Power iteration with two-sided bounds for the Bose–Hubbard model on an open chain of four sites

The bonds ⟨ij⟩ are 1–2, 2–3, 3–4. N bosons have H = −Σ t(bᵢ†bⱼ + bⱼ†bᵢ) + Σ U nᵢ(nᵢ − 1)/2. Enclose the lowest eigenvalue E₀ for
  (a) N = 2; t = 1; U = 3 on sites 1, 4 and −1 elsewhere
  (b) N = 2; t = 1; U = −1
  (c) N = 2; t = 1; U = 8
  (d) N = 2; t = 1; U = 1

Bounds are rounded outwards (lower ones down, upper ones up). Percentages come from the rounded numbers as printed.

(a) Use the symmetric wavefunction ψ of the N positions, labelled by the sites' occupations. A hop from a site with n bosons then carries a factor n. No off-diagonal element is positive, so by Perron–Frobenius some ground state is nonnegative and has every symmetry. Up to the site permutation (1 4)(2 3), the amplitudes (with their weights) are ψ₁ on 2000 (2), ψ₂ on 1100 (4), ψ₃ on 1010 (4), ψ₄ on 1001 (2), ψ₅ on 0200 (2), ψ₆ on 0110 (2). The weight w counts the configurations that share an amplitude, times N!/Π nᵢ!. H is symmetric for the squared norm Σ wψ², and ⟨H⟩ = Σ wψ(Hψ)/Σ wψ². On the amplitudes, H acts as
  (Hψ)₁ = 3ψ₁ − 2ψ₂
  (Hψ)₂ = −ψ₁ − ψ₃ − ψ₅
  (Hψ)₃ = −ψ₂ − ψ₄ − ψ₆
  (Hψ)₄ = −2ψ₃
  (Hψ)₅ = −2ψ₂ − ψ₅ − 2ψ₆
  (Hψ)₆ = −2ψ₃ − 2ψ₅

For any positive ψ, E₀ lies between the least and the greatest ratio Hψ/ψ (Collatz–Wielandt), taken entry by entry. A well-chosen constant minus H amplifies the ground state. Apply 2 − H repeatedly, removing common factors. Each row gives valid bounds, rounded outwards, with the first entry that sets each, and the best are kept:
ψ | Hψ | least ratio | greatest ratio
(1, 1, 1, 1, 1, 1) | (1, −3, −3, −2, −5, −4) | −5.0000 (ψ₅) | 1.0000 (ψ₁)
(1, 5, 5, 4, 7, 6) | (−7, −13, −15, −10, −29, −24) | −7.0000 (ψ₁) | −2.5000 (ψ₄)
(9, 23, 25, 18, 43, 36) | (−19, −77, −77, −50, −161, −136) | −3.7778 (ψ₆) | −2.1111 (ψ₁)
(37, 123, 127, 86, 247, 208) | (−135, −411, −417, −254, −909, −748) | −3.6802 (ψ₅) | −2.9534 (ψ₄)
The last ψ has ⟨H⟩ = −1227940/351108 ≤ −3.4973.

Hence −3.6802 ≤ E₀ ≤ −3.4973, a gap of 7.3% of the trial energy's depth below the best unsymmetrized configuration (at −1). Numerically (uncertified) E₀ ≈ −3.5140, so the lower bound has 91% of the slack.

(b) Now
  (Hψ)₁ = −ψ₁ − 2ψ₂
  (Hψ)₂ = −ψ₁ − ψ₃ − ψ₅
  (Hψ)₃ = −ψ₂ − ψ₄ − ψ₆
  (Hψ)₄ = −2ψ₃
  (Hψ)₅ = −2ψ₂ − ψ₅ − 2ψ₆
  (Hψ)₆ = −2ψ₃ − 2ψ₅

Apply 1 − H repeatedly:
ψ | Hψ | least ratio | greatest ratio
(1, 1, 1, 1, 1, 1) | (−3, −3, −3, −2, −5, −4) | −5.0000 (ψ₅) | −2.0000 (ψ₄)
(4, 4, 4, 3, 6, 5) | (−12, −14, −12, −8, −24, −20) | −4.0000 (ψ₅) | −2.6666 (ψ₄)
(16, 18, 16, 11, 30, 25) | (−52, −62, −54, −32, −116, −92) | −3.8667 (ψ₅) | −2.9090 (ψ₄)
(68, 80, 70, 43, 146, 117) | (−228, −284, −240, −140, −540, −432) | −3.6987 (ψ₅) | −3.2558 (ψ₄)
(296, 364, 310, 183, 686, 549) | (−1024, −1292, −1096, −620, −2512, −1992) | −3.6619 (ψ₅) | −3.3879 (ψ₄)
The last ψ has ⟨H⟩ = −9707000/2700588 ≤ −3.5944.

Hence −3.6619 ≤ E₀ ≤ −3.5944, a gap of 2.6% of the trial energy's depth below the best unsymmetrized configuration (at −1). Numerically E₀ ≈ −3.5967, so the lower bound has 97% of the slack.

(c) Now
  (Hψ)₁ = 8ψ₁ − 2ψ₂
  (Hψ)₂ = −ψ₁ − ψ₃ − ψ₅
  (Hψ)₃ = −ψ₂ − ψ₄ − ψ₆
  (Hψ)₄ = −2ψ₃
  (Hψ)₅ = −2ψ₂ + 8ψ₅ − 2ψ₆
  (Hψ)₆ = −2ψ₃ − 2ψ₅

Apply 7 − H repeatedly:
ψ | Hψ | least ratio | greatest ratio
(1, 1, 1, 1, 1, 1) | (6, −3, −3, −2, 4, −4) | −4.0000 (ψ₆) | 6.0000 (ψ₁)
(1, 10, 10, 9, 3, 11) | (−12, −14, −30, −20, −18, −26) | −12.0000 (ψ₁) | −1.4000 (ψ₂)
(19, 84, 100, 83, 39, 103) | (−16, −158, −270, −200, −62, −278) | −2.7000 (ψ₃) | −0.8421 (ψ₁)
(149, 746, 970, 781, 335, 999) | (−300, −1454, −2526, −1940, −810, −2610) | −2.6127 (ψ₆) | −1.9490 (ψ₂)
The last ψ has ⟨H⟩ = −23016776/9474440 ≤ −2.4293.

Hence −2.6127 ≤ E₀ ≤ −2.4293, a gap of 7.5% of the trial energy's depth below the best unsymmetrized configuration (at 0). Numerically E₀ ≈ −2.4609, so the lower bound has 83% of the slack.

(d) Now
  (Hψ)₁ = ψ₁ − 2ψ₂
  (Hψ)₂ = −ψ₁ − ψ₃ − ψ₅
  (Hψ)₃ = −ψ₂ − ψ₄ − ψ₆
  (Hψ)₄ = −2ψ₃
  (Hψ)₅ = −2ψ₂ + ψ₅ − 2ψ₆
  (Hψ)₆ = −2ψ₃ − 2ψ₅

Apply 2 − H repeatedly:
ψ | Hψ | least ratio | greatest ratio
(1, 1, 1, 1, 1, 1) | (−1, −3, −3, −2, −3, −4) | −4.0000 (ψ₆) | −1.0000 (ψ₁)
(3, 5, 5, 4, 5, 6) | (−7, −13, −15, −10, −17, −20) | −3.4000 (ψ₅) | −2.3333 (ψ₁)
(13, 23, 25, 18, 27, 32) | (−33, −65, −73, −50, −83, −104) | −3.2500 (ψ₆) | −2.5384 (ψ₁)
(59, 111, 123, 86, 137, 168) | (−163, −319, −365, −246, −421, −520) | −3.0953 (ψ₆) | −2.7627 (ψ₁)
(281, 541, 611, 418, 695, 856) | (−801, −1587, −1815, −1222, −2099, −2612) | −3.0515 (ψ₆) | −2.8505 (ψ₁)
The last ψ has ⟨H⟩ = −16731236/5602900 ≤ −2.9861.

Hence −3.0515 ≤ E₀ ≤ −2.9861, a gap of 2.2% of the trial energy's depth below the best unsymmetrized configuration (at 0). Numerically E₀ ≈ −2.9873, so the lower bound has 98% of the slack.